Can H₆⁵⁺ as a piece of the face-centred cubic lattice hold together at any size?

Nuclei 1–6, each of charge 1, are fixed at (0,1,1), (0,2,0), (1,0,1), (1,1,2), (2,0,0) and (2,2,2), in units of a/√2. An electron in ℝ³, at distances r₁, …, r₆ from them, has H = −½Δ − 1/r₁ − … − 1/r₆ in atomic units. Does its ground energy E(a), plus the nuclear repulsion, ever fall below hydrogen's −0.5? If the charges are multiplied by t, below which t* does some size fall under the scaled atom's −0.5t²?

Bounds are rounded outwards (lower ones down, upper ones up), with coefficients of −1/a² rounded up and sizes after "up to" rounded down. The gap comes from the printed bounds.

The point group C₃v makes the sites within {1,3,4} and {2,5,6} equivalent. The repulsion is u/a with u = 6/1 + 6/1.73 + 3/2, which with exact distances is between 10.9 and 11.0. So H₆⁵⁺ can be bound only where B = a(−0.5 − E) exceeds u.

Large a. For any vector field F, ‖∇ψ + Fψ‖² ≥ 0 shows that E is above the least value of W = potential + ½div F − ½F². Take F radial, of size Z(1 − r²/(0.5a)²), within 0.5a of each nucleus Z, and zero elsewhere. There the other charges Z′, at distances xa, attract by at most Φ/a + Gr/a², with Φ = Σ Z′/x and G = Σ Z′/(x(x − 0.5)). So W ≥ −Z²/2 − Φ/a − Gr/a² + (Z²r²/2 − 2Zr)/(0.5a)². Minimizing over r leaves −Z²/2 − Φ/a − (2 + 0.25G/Z)²/(0.5a²). Outside, W is harmonic, and it jumps up on leaving a sphere, so it is no lower. With exact distances and Φ and G rounded up, E is above the least of these:
site 1: Φ = 3/1 + 2/1.73 ≈ 4.16 and G = 3/(1×0.5) + 2/(1.73×1.23) ≈ 6.94, giving −0.5 − 4.16/a − 28/a²;
site 2: Φ = 1/1 + 2/1.73 + 2/2 ≈ 3.16 and G = 1/(1×0.5) + 2/(1.73×1.23) + 2/(2×1.5) ≈ 3.61, giving −0.5 − 3.16/a − 16.9/a².

Small a. E rises with a (Lieb–Simon) from the united atom's −18, so B ≤ u up to a = 10.9/17.5 ≥ 0.62. Birman–Schwinger floors carry that on. They keep 3 shells of Sturmians a site, and overstate the attraction by giving all later shells the next one's strength, 1/4:
E(0.62) ≥ −6.59 covers a ≤ 10.9/6.09, so up to 1.7.
E(1.7) ≥ −3.37 covers a ≤ 10.9/2.87, so up to 3.7.
E(3.7) ≥ −2.55 covers a ≤ 10.9/2.05, so up to 5.3.
From 5.3 on, the large-a formula gives B ≤ 9.5 ≤ 10.9. So no size of this H₆⁵⁺ is bound. With 1 and 2 shells the steps only get to 1.9 and 3.5. It takes 3 steps with 3 shells (40 ms) and 3 steps with 4 shells (50 ms).

Charges times t, at size a/t, have t² times the energy and t³ times the repulsion, so t* = sup B/u. (Below it the cluster beats one atom and bare nuclei, though it may still break up in other ways.) The floors below use 13 shells, or where starred Neumann bracketing with a sphere around each nucleus. Between rows E rises, and a²E lies above its chord, being a minimum of functions linear in a. That gives a ceiling on B throughout the stretch from the row before. The last column, from Gaussians, is uncertified.
a | E ≥ | B ≤ | B ≤, throughout | B ≈
0.5 | −7.492 | 3.50 | 3.75 | 3.50
1 | −4.733 | 4.24 | 4.24 | 4.23
1.5 | −3.514 | 4.53 | 4.53 | 4.52
2 | −2.820 | 4.64 | 4.64 | 4.63
2.5 | −2.370 | 4.68 | 4.68 | 4.67
3 | −2.055 | 4.67 | 4.69 | 4.65
4 | −1.646 | 4.59 | 4.67 | 4.56
5 | −1.399 | 4.50 | 4.59 | 4.44
6 | −1.242 | 4.46 | 4.51 | 4.33
8 | −1.073 | 4.59 | 4.61 | 4.21
10 | −0.9951 | 4.96 | 4.96 | 4.17
12 | −0.9574 | 5.49 | 5.49 | 4.16
15 | −0.8938* | 5.91 | 5.91 | 4.16
20 | −0.7745* | 5.49 | 5.93 | 4.16
Beyond 20, the large-a formula gives B ≤ 5.56. At a = 2.5 a Sturmian trial function has E ≤ −2.362, so B reaches 4.65. The ceiling 5.93 comes from 15 ≤ a ≤ 20, where B is really about 4.16, so most of the slack there is in the floors. So 4.65/11 ≤ t* ≤ 5.93/10.9, or t* is in [0.422, 0.545], a gap of 29% of the lower end.